Choosing N-representability conditions beyond P, Q and G: 6 electrons in 6 orbitals of the anion CO[CH-]Cl with its C3–H8 bond stretched to 1.80 Å

The anion C₂H₄ClO⁻ (SMILES CO[CH-]Cl, with its heavy atoms numbered from the left), with its C3–H8 bond stretched from 1.13 to 1.80 Å. Bond lengths in Å: O–C3 1.39; C3–Cl 1.95. We keep 6 electrons in 6 localized RHF/6-31G* orbitals, and freeze the other 36. Filled in the mean field: 1 = σ(O–C3), 2 = σ(C3–Cl), 3 = σ(C3–H8). Empty: 4 = σ*(C3–Cl), 5 = σ*(C3–H8), 6 = σ*(O–C3).

H = Σ h_pq E_pq + ½ Σ (pq|rs)(E_pq E_rs − δ_qr E_ps), where E_pq = a_p†a_q + b_p†b_q, and a and b annihilate up and down electrons. Our bounds are for this finite model, defined by these rounded integrals, with h_pq = h_qp, (pq|rs) = (qp|rs) = (rs|pq) and all others zero. Repulsion integrals under 12 were replaced by their mean field. All energies are in millihartree.
h11 = −2928, h22 = −2185, h33 = −1814, h44 = −1816, h55 = −1787, h66 = −1782, h12 = −65, h13 = −40, h14 = −31, h15 = −21, h16 = 83, h23 = −44, h24 = −248, h25 = −76, h26 = 67, h34 = 1, h35 = −300, h36 = 33, h45 = −18, h46 = 62, h56 = 46
(11|11) = 855, (11|22) = 319, (11|33) = 303, (11|44) = 437, (11|55) = 414, (11|66) = 694, (22|22) = 579, (22|33) = 268, (22|44) = 455, (22|55) = 331, (22|66) = 352, (33|33) = 495, (33|44) = 320, (33|55) = 452, (33|66) = 321, (44|44) = 535, (44|55) = 434, (44|66) = 484, (55|55) = 518, (55|66) = 449, (66|66) = 658
(14|14) = 15, (15|15) = 17, (16|16) = 169, (24|24) = 103, (25|25) = 12, (26|26) = 13, (35|35) = 138, (45|45) = 25, (46|46) = 34, (56|56) = 30
(11|15) = −21, (11|16) = 101, (11|24) = 90, (11|25) = 16, (11|26) = −40, (11|34) = −12, (11|35) = 106, (11|36) = −23, (11|45) = −16, (11|46) = 17, (11|56) = −30, (22|14) = 15, (22|16) = −50, (22|24) = −36, (22|34) = 12, (22|35) = 69, (22|45) = 27, (22|46) = −32, (33|15) = 21, (33|16) = −41, (33|24) = 52, (33|25) = 22, (33|35) = −51, (44|16) = −77, (44|24) = 79, (44|35) = 115, (55|13) = 12, (55|15) = 20, (55|16) = −68, (55|23) = 13, (55|24) = 90, (55|25) = 27, (55|26) = −15, (55|35) = 50, (55|46) = 12, (66|15) = −12, (66|16) = 16, (66|24) = 105, (66|25) = 17, (66|26) = −34, (66|35) = 122, (66|46) = 12
(12|16) = −12, (13|16) = −12, (14|46) = −18, (15|16) = −24, (15|56) = −13, (16|24) = −29, (16|35) = −30, (16|56) = −15, (24|25) = 19, (24|26) = −20, (24|35) = 37, (26|46) = 12, (34|45) = 14, (36|56) = 17

How cheaply can we bound the energy E of the lowest singlet to within 0.07? The variational 2-RDM (two-electron reduced density matrix) lower bound, or bootstrap, is a semidefinite program. Its unknowns are the one- and two-body moments (expectation values), and it minimizes ⟨H⟩ under conditions that the true state meets. The moments that it finds, the minimizer, need not be those of any state. They can be taken real, and averaged over spin rotations. We start with the sum rules ⟨N⟩ = 6, ⟨E_pq N⟩ = 6⟨E_pq⟩ and ⟨S²⟩ = 0, and with ⟨O†O⟩ ≥ 0 for every O that removes two electrons (the P condition), adds two (Q) or moves one (G). At each step we try further conditions, going on to larger ones, up to a limit, if none gains much. We shortlist them by their results, and from that list keep the cheapest that meets the target, or else the cheapest that gains at least two thirds as much as the best.

For orbital 1, say, α1 = a1†a1, β1 = b1†b1, α1′ = 1 − α1, n1 = E11, m1 = 2 − n1, S1 is its spin, and z1 and s1 project on zero and single occupation. A configuration lists the number of electrons in each orbital. The upper bound comes from a trial state, here the lowest singlet eigenvector, at −8420.674. Its main configurations, with their weights rounded down, are 222000 94.5%, 220020 3.4%, 202200 0.56%, 022002 0.51%, 221010 0.32%, 211110 0.23%. Numbers are computed in floating point unless they are called proved. Proved bounds are rounded outwards. Unproved energies and gains can be off by 1 in their last digit, as we round them so that they add up. Working uses the printed numbers, an expectation value given without working uses the unrounded moments, and a 0 may be a small number rounded.

Step 1. P, Q and G give −8422.565, which leaves a gap of 1.891. We show a few of the moments, rounded, in units of 10⁻⁴. We mostly pick ones that differ a lot from the trial state's, or that a test below depends on.
moment | meaning | trial state | minimizer
z1 | σ(O–C3) empty | 57 | 64
m1m3 | holes in σ(O–C3) times holes in σ(C3–H8) | 15 | 108
n5n6 | electrons in σ*(C3–H8) times electrons in σ*(O–C3) | 19 | 108
S1·S2 | spin correlation of σ(O–C3) and σ(C3–Cl) | 0 | 7
S1·S4 | spin correlation of σ(O–C3) and σ*(C3–Cl) | 0 | −7
E53² | a pair from σ(C3–H8) to σ*(C3–H8) | −3664 | −3736
E52E43 | electrons from σ(C3–Cl) to σ*(C3–H8) and from σ(C3–H8) to σ*(C3–Cl) | 520 | 726
Against the trial state, the minimizer changes the terms of H that move no electrons by +3.96. Among the others, it saves most on moving a pair from σ(C3–H8) to σ*(C3–H8) (−0.99), then two electrons from σ(C3–Cl) and σ(C3–H8) to σ*(C3–Cl) and σ*(C3–H8) (−0.98), then a pair from σ(O–C3) to σ*(O–C3) (−0.59).
With K = n4 + n5 + n6 electrons excited, ⟨K(K − 1)⟩/⟨K⟩ would be 1 for double excitations alone. It is 1.01 in the trial state and 1.36 in the minimizer, whose excitations come in larger bunches.

Erdahl's T1 condition is ⟨O†O + OO†⟩ ≥ 0 for any sum O of products of three annihilators. The three-body terms cancel. T2 is like T1, but for products of a creator followed by two annihilators. The negative eigenvalues of the whole T1 matrix, over spin orbitals, add up to −777 in those units, with most weight on products of the orbitals 156 (11%), 234 (10%), 135 (7%) and 246 (6%). Those of T2 add up to −3499, led by 3†16 (3%), 5†35 (3%), 5†24 (3%) and 2†16 (2%).

To find the numbered tests, we scan thousands of simple inequalities at the minimizer, and pick a few that it breaks, favouring short ones with a large estimated gain.

(1) W = 2 S1·S6 + S1·S4 vanishes unless σ(O–C3) has an unpaired electron. If only orbital 6 has one too, W ≥ −3/2, and if only 4 has, W ≥ −¾. If both have, W is ¾ in the quartet and −¾ ± ½√3 in the doublets. So, rounding down, W ≥ −(13/8) s1.
⟨(13/8) s1 + 2 S1·S6 + S1·S4⟩ = (13/8)(9) + 2(−8) + (−7) ≈ −8.4, which is impossible. The trial state gives 2.4. Mixing in 8.4/10.8 ≈ 78% of the trial state would repair it, so alone it can close at most that much of the gap.

(2) The spin of σ(C3–Cl) can couple to σ(O–C3) only while that holds one electron, and S1·S2 is −¾ in a singlet and ¼ in a triplet. So S1·S2 ≤ ¼ s1.
⟨¼ s1 − S1·S2⟩ = ¼(9) − 7 = −4.75, which is impossible. The trial state gives 3.1. So alone it can close at most 4.75/7.85 ≈ 61% of the gap.

Braces limit O to some orbitals. Three sets in braces give the orbitals for each of O's three factors. Doublet or quartet limits O to that spin. We can ask that a few orbitals have a positive reduced density matrix, with only the electron numbers and spins that the other orbitals can complete. Its higher moments are new unknowns, shared with any other condition on those orbitals.
A condition's cost is its number of Lagrange multipliers: one for an equation or inequality, and r(r + 1)/2 for each spin block with r rows, which makes 2034 for P, Q and G. Its least eigenvalue is that of its matrix at the current minimizer, in the moments' units, with a row for each distinct product of operators. Its gain is the rise in the bound when we add it and solve again. A density matrix has a row for each allowed state. Higher moments are chosen to make the least eigenvalue as large as possible, even where kept conditions share them.
To search for good orbitals for a type of condition, we estimate the gains of many choices, solve with up to three of the most promising, and list the best. Other candidates may just take the orbitals of a numbered test. In all we solve with 26 conditions, and list 12.
condition | cost | least eigenvalue | gain
(2) alone | 1 | – | 0.019
(1) alone | 1 | – | 0.042
density matrix of {1,2} | 15 | −2.6 | 0.020
quartet T2 on {1,4,6} | 45 | −6.0 | 0.098
(1) for every choice of orbitals | 120 | – | 0.060
quartet T2 on {1,2,3,4,5}†{1,6}{2,6} | 120 | −7.6 | 0.216
doublet T1 on {3,5}{1,3,5}{1,5,6} | 136 | −18 | 0.191
T1 on {3,5}{1,3,5}{1,5,6} | 146 | −18 | 0.191
quartet T2 on {2,5,6}†{2,4,5}{3,4,5} | 171 | −16 | 0.189
T1 on {1,3,5,6} | 220 | −22 | 0.293
T2 on {1,3,5}†{1}{1,2,5,6} | 276 | −15 | 0.213
T1 on {1,5}{1,4,6}{3,4,6} | 370 | −22 | 0.457
We keep T1 on {1,5}{1,4,6}{3,4,6}, and the gap falls to 1.434.

Step 2. The unit is now 10⁻⁵.
moment | meaning | trial state | minimizer
z1 | σ(O–C3) empty | 573 | 607
m2n4 | holes in σ(C3–Cl) times electrons in σ*(C3–Cl) | 2896 | 3182
m3n6 | holes in σ(C3–H8) times electrons in σ*(O–C3) | 163 | 688
n5n6 | electrons in σ*(C3–H8) times electrons in σ*(O–C3) | 189 | 701
E53² | a pair from σ(C3–H8) to σ*(C3–H8) | −36644 | −37287
⟨K(K − 1)⟩/⟨K⟩ is 1.21, against 1.01 in the trial state.

The negative eigenvalues of T1 add up to −3828, led by 234 (12%), 156 (9%), 245 (9%) and 235 (7%). Those of T2 add up to −18014, led by 5†35 (5%), 5†24 (4%), 3†35 (3%) and 2†25 (3%).

(3) This tests the amplitude for moving an electron from σ(O–C3) to σ*(C3–H8) with the T1 operators u = b1a2a4, v = a2a4b5 and w = a2b4a6, writing (u,v) for ⟨u†v + vu†⟩.
(u,u) = ⟨β1α2α4 + β1′α2′α4′⟩ = ⟨α4 + β1′α2′ − β1′α4 − α2′α4⟩ = 906 + 88 − 99 − 887 = 8
(v,v) = ⟨α2α4β5 + α2′α4′β5′⟩ = ⟨α2′ − α2′α4 − α2′β5 + α4β5⟩ = 952 − 887 − 189 + 167 = 43
(w,w) = ⟨α2β4α6 + α2′β4′α6′⟩ = ⟨α2′ − α2′β4 − α2′α6 + β4α6⟩ = 952 − 704 − 151 + 118 = 215
(u,v) = ⟨−b5†b1α2′ + b5†b1α4⟩ = −(−19) + 20 = 39
(u,w) = ⟨−a6†b4†b1a4⟩ = −62
(v,w) = ⟨−a6†b4†b5a4⟩ = 18
For O = 4u − 2v + w, (O,O) = 16(8) + 4(43) + 215 − 16(39) + 8(−62) − 4(18) = −677, which is impossible. The trial state gives 407. So alone it can close at most 677/1084 ≈ 62% of the gap.

(4) W = 5 S1·S6 − 3 S1·S2 vanishes unless σ(O–C3) has an unpaired electron. If only orbital 6 has one too, W ≥ −15/4, and if only 2 has, W ≥ −¾. If both have, W is ½ in the quartet and −4 or 3 in the doublets. So W ≥ −4 s1.
⟨4 s1 + 5 S1·S6 − 3 S1·S2⟩ = 4(115) + 5(−80) − 3(48) = −84, which is impossible. The trial state gives 63. So alone it can close at most 84/147 ≈ 57% of the gap.

T2′ extends T2 by letting each of its two squares add its own single annihilators, on any of the same orbitals, to O.
We solve with 22 conditions, and list 11.
condition | cost | least eigenvalue | gain
(4) alone | 1 | – | 0.009
(3) alone | 1 | – | 0.021
(3) with any coefficients | 6 | −33 | 0.025
density matrix of {1,2,6} | 105 | −5.8 | 0.055
T1 on {1,3,5,6} | 220 | −105 | 0.120
quartet T2 on {2,3,5,6}†{2,4,5}{3,4,5} | 300 | −164 | 0.161
quartet T2 on {1,3,5,6} | 300 | −102 | 0.145
T1 on {2,4}{2,3,5}{3,5,6} | 370 | −174 | 0.187
T2′ on {1,2,5,6}†{2,4}{4,5} | 819 | −86 | 0.109
density matrix of {1,3,5,6} | 860 | −4.4 | 0.315
T1 on {1,2,4,5,6} | 875 | −113 | 0.319
We keep the density matrix of {1,3,5,6}, and the gap falls to 1.119.

Step 3. The unit is now 10⁻⁴.
moment | meaning | trial state | minimizer
m1m2 | holes in σ(O–C3) times holes in σ(C3–Cl) | 8 | 38
m1n4 | holes in σ(O–C3) times electrons in σ*(C3–Cl) | 9 | 39
m2n4 | holes in σ(C3–Cl) times electrons in σ*(C3–Cl) | 290 | 315
E53² | a pair from σ(C3–H8) to σ*(C3–H8) | −3664 | −3722
E52E43 | electrons from σ(C3–Cl) to σ*(C3–H8) and from σ(C3–H8) to σ*(C3–Cl) | 520 | 688

The negative eigenvalues of T1 add up to −242, led by 245 (12%), 234 (11%), 146 (8%) and 235 (8%). Those of T2 add up to −1100, led by 5†35 (4%), 5†24 (4%), 2†25 (4%) and 2†16 (4%).

(5) This tests the amplitude for moving two electrons from σ(O–C3) and σ*(C3–Cl) to σ(C3–Cl) and σ*(O–C3) with the T1 operators u = a2a4b4, v = a1a4b6, w = a2a4b5 and x = a2a6b6.
(u,u) = ⟨α2α4β4 + α2′α4′β4′⟩ = ⟨α2′ − α2′α4 − α2′β4 + α4β4⟩ = 94 − 88 − 70 + 65 = 1
(v,v) = ⟨α1α4β6 + α1′α4′β6′⟩ = ⟨α1′ − α1′α4 − α1′β6 + α4β6⟩ = 66 − 11 − 57 + 10 = 8
(w,w) = ⟨α2α4β5 + α2′α4′β5′⟩ = ⟨α2′ − α2′α4 − α2′β5 + α4β5⟩ = 94 − 88 − 16 + 15 = 5
(x,x) = ⟨α2α6β6 + α2′α6′β6′⟩ = ⟨α2′ − α2′α6 − α2′β6 + α6β6⟩ = 94 − 13 − 10 + 56 = 127
(u,v) = ⟨a1†b6†b4a2⟩ = −1
(u,w) = ⟨−b5†b4α2′ + b5†b4α4⟩ = −14 + 11 = −3
(u,x) = ⟨a6†b6†b4a4⟩ = 13
(v,w) = ⟨a1†b6†b5a2⟩ = −1
(v,x) = ⟨a2†a6†a4a1⟩ = 23
(w,x) = ⟨a6†b6†b5a4⟩ = 2
For O = 4u + 3v + 2w − x, (O,O) = 16(1) + 9(8) + 4(5) + 127 + 24(−1) + 16(−3) − 8(13) + 12(−1) − 6(23) − 4(2) = −99, which is impossible. The trial state gives 55. So alone it can close at most 99/154 ≈ 64% of the gap.

Three-positivity is ⟨O†O⟩ ≥ 0 for every O with terms of degree one and three, with the three-body moments as new unknowns.
We solve with 22 conditions, and list 10.
condition | cost | least eigenvalue | gain
(5) alone | 1 | – | 0.012
(5) with any coefficients | 10 | −3.6 | 0.018
density matrices of {1,2,4}, {1,2,6}, {2,3,5} and {2,4,6} | 420 | −0.51 | 0.105
T1 on {2,6}{1,4,6}{1,2,3,5} | 808 | −8.2 | 0.207
doublet T1 on {2,4}{1,3,6}{1,2,4,5,6} | 820 | −8.7 | 0.133
T1 on {2,3,4,5,6} | 875 | −14 | 0.211
quartet T2 on {2,4,6}†{2,3,4,5}{1,3,4,5,6} | 903 | −8.9 | 0.176
three-positivity on {2,4,6} | 1094 | −2.8 | 0.032
density matrices of {1,2,4,6} and {2,4,5,6} | 1720 | −0.33 | 0.389
quartet T2 on {1,2,3,4,5,6}†{1,3,4,6}{2,3,4,6} | 1830 | −9.5 | 0.229
We keep the density matrices of {1,2,4,6} and {2,4,5,6}, and the gap falls to 0.730.

Step 4.
moment | meaning | trial state | minimizer
m3 | holes in σ(C3–H8) | 771 | 792
n5 | electrons in σ*(C3–H8) | 781 | 802
m1n6 | holes in σ(O–C3) times electrons in σ*(O–C3) | 232 | 238
E53² | a pair from σ(C3–H8) to σ*(C3–H8) | −3664 | −3711
E31E12 | electrons from σ(O–C3) to σ(C3–H8) and from σ(C3–Cl) to σ(O–C3) | 0 | −8
Against the trial state, the minimizer changes the terms of H that move no electrons by +2.02. Among the others, it saves most on moving a pair from σ(C3–H8) to σ*(C3–H8) (−0.64), then two electrons from σ(C3–Cl) and σ(C3–H8) to σ*(C3–Cl) and σ*(C3–H8) (−0.45), then a pair from σ(C3–Cl) to σ*(C3–Cl) (−0.32).

The negative eigenvalues of T1 add up to −120, led by 245 (15%), 235 (12%), 345 (11%) and 234 (10%). Those of T2 add up to −493, led by 5†35 (7%), 3†35 (6%), 4†35 (5%) and 3†24 (4%).

(6) This tests the amplitude for moving an electron from σ(C3–Cl) to σ(C3–H8) with the T1 operators u = a1a2a6, v = a1a3a6 and w = a1a3a4.
(u,u) = ⟨α1α2α6 + α1′α2′α6′⟩ = ⟨α6 + α1′α2′ − α1′α6 − α2′α6⟩ = 66 + 4 − 62 − 7 = 1
(v,v) = ⟨α1α3α6 + α1′α3′α6′⟩ = ⟨α6 + α1′α3′ − α1′α6 − α3′α6⟩ = 66 + 4 − 62 − 5 = 3
(w,w) = ⟨α1α3α4 + α1′α3′α4′⟩ = ⟨α4 + α1′α3′ − α1′α4 − α3′α4⟩ = 87 + 4 − 4 − 12 = 75
(u,v) = ⟨−a3†a2α1′ + a3†a2α6⟩ = −(−2) + 1 = 3
(u,w) = ⟨a2†a6†a4a3⟩ = −1
(v,w) = ⟨a6†a4 − a6†a4α1′ − a6†a4α3′⟩ = −15 − 0 − (−2) = −13
For O = 6u − 6v − w, (O,O) = 36(1) + 36(3) + 75 − 72(3) − 12(−1) + 12(−13) = −141, which is impossible. The trial state gives 33. So alone it can close at most 141/174 ≈ 81% of the gap.

We solve with 21 conditions, and list 12.
condition | cost | least eigenvalue | gain
(6) alone | 1 | – | 0.017
T1 on {1}{2,3}{4,6} | 46 | −2.0 | 0.017
quartet T2 on {2,3,4,5} | 300 | −9.0 | 0.074
density matrices of {1,2,3}, {1,2,5}, {2,3,5} and {3,4,5} | 420 | −0.25 | 0.043
three-positivity on {2,3,5} | 1094 | −0.79 | 0.015
quartet T2 on {1,2,3,4,5,6}†{1,3,4,6}{2,3,4,6} | 1830 | −4.4 | 0.063
all of T1 | 2695 | −11 | 0.166
T2′ on {2,3,4,5} | 2928 | −17 | 0.080
quartet T2 | 4095 | −10 | 0.167
T2′ on {2,3,4,5}†{2,3,5}{2,3,4,5,6} | 5131 | −17 | 0.107
three-positivity on {2,3,4,5} | 5732 | −9.9 | 0.125
T2 on {1,2,3,4,5}†{1,2,3,5}{2,3,4,5,6} | 14575 | −16 | 0.336
We keep T2 on {1,2,3,4,5}†{1,2,3,5}{2,3,4,5,6}, and the gap falls to 0.394.

We stop here, as the conditions have grown too costly.

These four additions cost 17525, and fall short of the target. Leaving out each addition in turn would lose 0.000, 0.052, 0.120 and 0.336. For comparison, P, Q and G would leave 0.673 with all of T1 at a cost of 2695, or 0.038 with all of T2′ at a cost of 30201.

For the conditions that we kept, the Lagrange multipliers write H as a constant plus terms with nonnegative expectation values (a sum-of-squares certificate, too long to print). Rounding them and the trial state, checking in exact arithmetic and rounding the result outwards proves −8421.069 ≤ E ≤ −8420.674.
Evaluating the certificate in the trial state shows where the remaining gap is, rounded so as to add up: 0.014 in P, 0.010 in Q, 0.175 in G, 0.004 in T1 on {1,5}{1,4,6}{3,4,6}, 0.022 in the density matrix of {1,3,5,6}, 0.035 in the density matrices of {1,2,4,6} and {2,4,5,6} and 0.134 in T2 on {1,2,3,4,5}†{1,2,3,5}{2,3,4,5,6}.